Zero-point isotope shift between ²⁴Mg³¹P and ²⁶Mg³¹P

The ⁴Σ⁻ state of ²⁴Mg³¹P, not rotating and with electron spin ignored, is modelled in cm⁻¹ on the whole line by

H = −3.19257 d²/dx² + V, V = 6700y² + 600y³ − 300y⁴ − 500y⁵, y = 1 − e⁻ˣ < 1.

Here x = 1.6(r − 2.561) for a bond length r in Å, and the reduced mass 13.5175 u gives the kinetic coefficient K = 3.19257. V was fitted to B3LYP/def2-TZVPP energies from 2.25 to 3.16 Å (rms error 3 cm⁻¹ about its unrounded minimum) and made to keep a single well outside that range; the rounded numbers define H.

For ²⁶Mg³¹P (reduced mass 14.1297 u) V is the same and K = 3.05424. With E(K) the lowest eigenvalue, bound Δ = E(3.19257) − E(3.05424), and the rms spread of r in ²⁴Mg³¹P. All claims are about this model, not about experiment.

Bounds, including derived ones and any figure marked "at least", are rounded outwards (lower ones down, upper ones up). Percentages of Δ come from the printed bounds, and ⟨V⟩ is the printed upper bound less the kinetic energy.

Sturm's theorem gives V ≥ 6301.9(y + 0.0015)² − 0.232, a Morse curve, so at each K used below

E(K) ≥ 1.0015√(6301.9K) − K/4 − 0.232.

This is 141.02 for ²⁴Mg³¹P and 137.94 for ²⁶Mg³¹P. The state exp(−px − be⁻ˣ) has kinetic energy Kp/2. For ²⁴Mg³¹P, p = 45.27 and b = 45.7 give 72.26382 and ⟨V⟩ ≈ 73.14687, so E ≤ 145.41069, with energy variance 2.612. For ²⁶Mg³¹P, p = 46.27 and b = 46.7 give 70.65984 and ⟨V⟩ ≈ 71.58375, so E ≤ 142.24359, with energy variance 2.442. From V ≥ 6300(y + 0.003)² − 1, the next levels are at least 418.5 and 409.5. Temple's inequality subtracts 2.612/273.09 and 2.442/267.26, leaving the lower bounds 145.40112 and 142.23444.

Subtracting gives −1.3 ≤ Δ ≤ 7.5 with the Morse bound, which does not even fix the sign. But H is linear in K, so E(K) is concave, and the slope Δ/0.13833 lies between those of chords reaching a distance h further out on either side, to fictitious masses. Errors in E are then multiplied by 0.13833/h, while curvature costs more as h grows. With h = 2, the Morse formula gives E(5.19257) ≥ 179.63 and E(1.05424) ≥ 81.13, so

(179.63 − 145.41069)/2 ≤ Δ/0.13833 ≤ (142.24359 − 81.13)/2, or 2.3 ≤ Δ ≤ 4.3.

The table repeats this with three grades of bound on E, each also calculated at the fictitious masses. The last multiplies the trial state by a sextic in y (4 ms per mass), which gives [145.4077743, 145.4077745] and [142.2407420, 142.2407422] for the two real ones.

Δ from | Morse | Temple | Temple, 7 functions
subtraction | [−1.3, 7.5] | [3.157, 3.177] | [3.1670321, 3.1670325]
h = 2 | [2.3, 4.3] | [2.7, 4.1] | [2.7, 4.1]
h = 0.5 | [1.7, 4.5] | [3.01, 3.35] | [3.01, 3.35]
h = 0.1 | [−4, 10] | [3.09, 3.25] | [3.10, 3.23]
h = 0.03 | [−18, 23] | [3.07, 3.26] | [3.124, 3.211]
h = 0.006 | [−99, 103] | [2.90, 3.42] | [3.130, 3.205]

With the Morse bound, chords at h = 2 narrow the width from 278% of Δ to 63%. With Temple's, subtraction (0.63% of Δ) beats the best chords (5.1%, at h = 0.1). With 7 functions, subtraction (1.3×10⁻⁵% of Δ) beats the best chords (2.4%, at h = 0.006). The table's best ends give 3.1670321 ≤ Δ ≤ 3.1670325 cm⁻¹. The harmonic rule √6700·(√3.19257 − √3.05424) = 3.20359 is too high by at least 0.036; less the Morse term 0.13833/4 it is 3.16901, too high by at least 0.0019.

The slope dE/dK is ⟨−d²/dx²⟩. Chords to K = 3.19257 ± 0.003, with 11 functions, put it between 22.6357 and 22.6466, so Heisenberg's inequality gives Var x ≥ 1/(4·22.6466). In the other direction, the sum rule Σₙ(Eₙ − E₀)|x₀ₙ|² = 3.19257 gives Var x ≤ 3.19257/(E₁ − E₀). From V ≥ 6380(y + 0.007)² − 6, E₂ ≥ 692, and Lehmann's method with 10 functions proves E₁ − E₀ ≥ 286.438. Dividing by the scale 1.6 Å⁻¹, the rms spread of r in ²⁴Mg³¹P lies in [6.566, 6.599] pm. A grid solution has 6.583 pm, with 0.95% of the sum rule beyond n = 1 (both uncertified). The harmonic value 6.5295 pm is too low by at least 0.036 pm.

Gaps and ratios use the printed bounds unless stated. Intermediate decimals and uncertified values are each rounded from full precision, but the Morse term is subtracted from the harmonic rule as printed.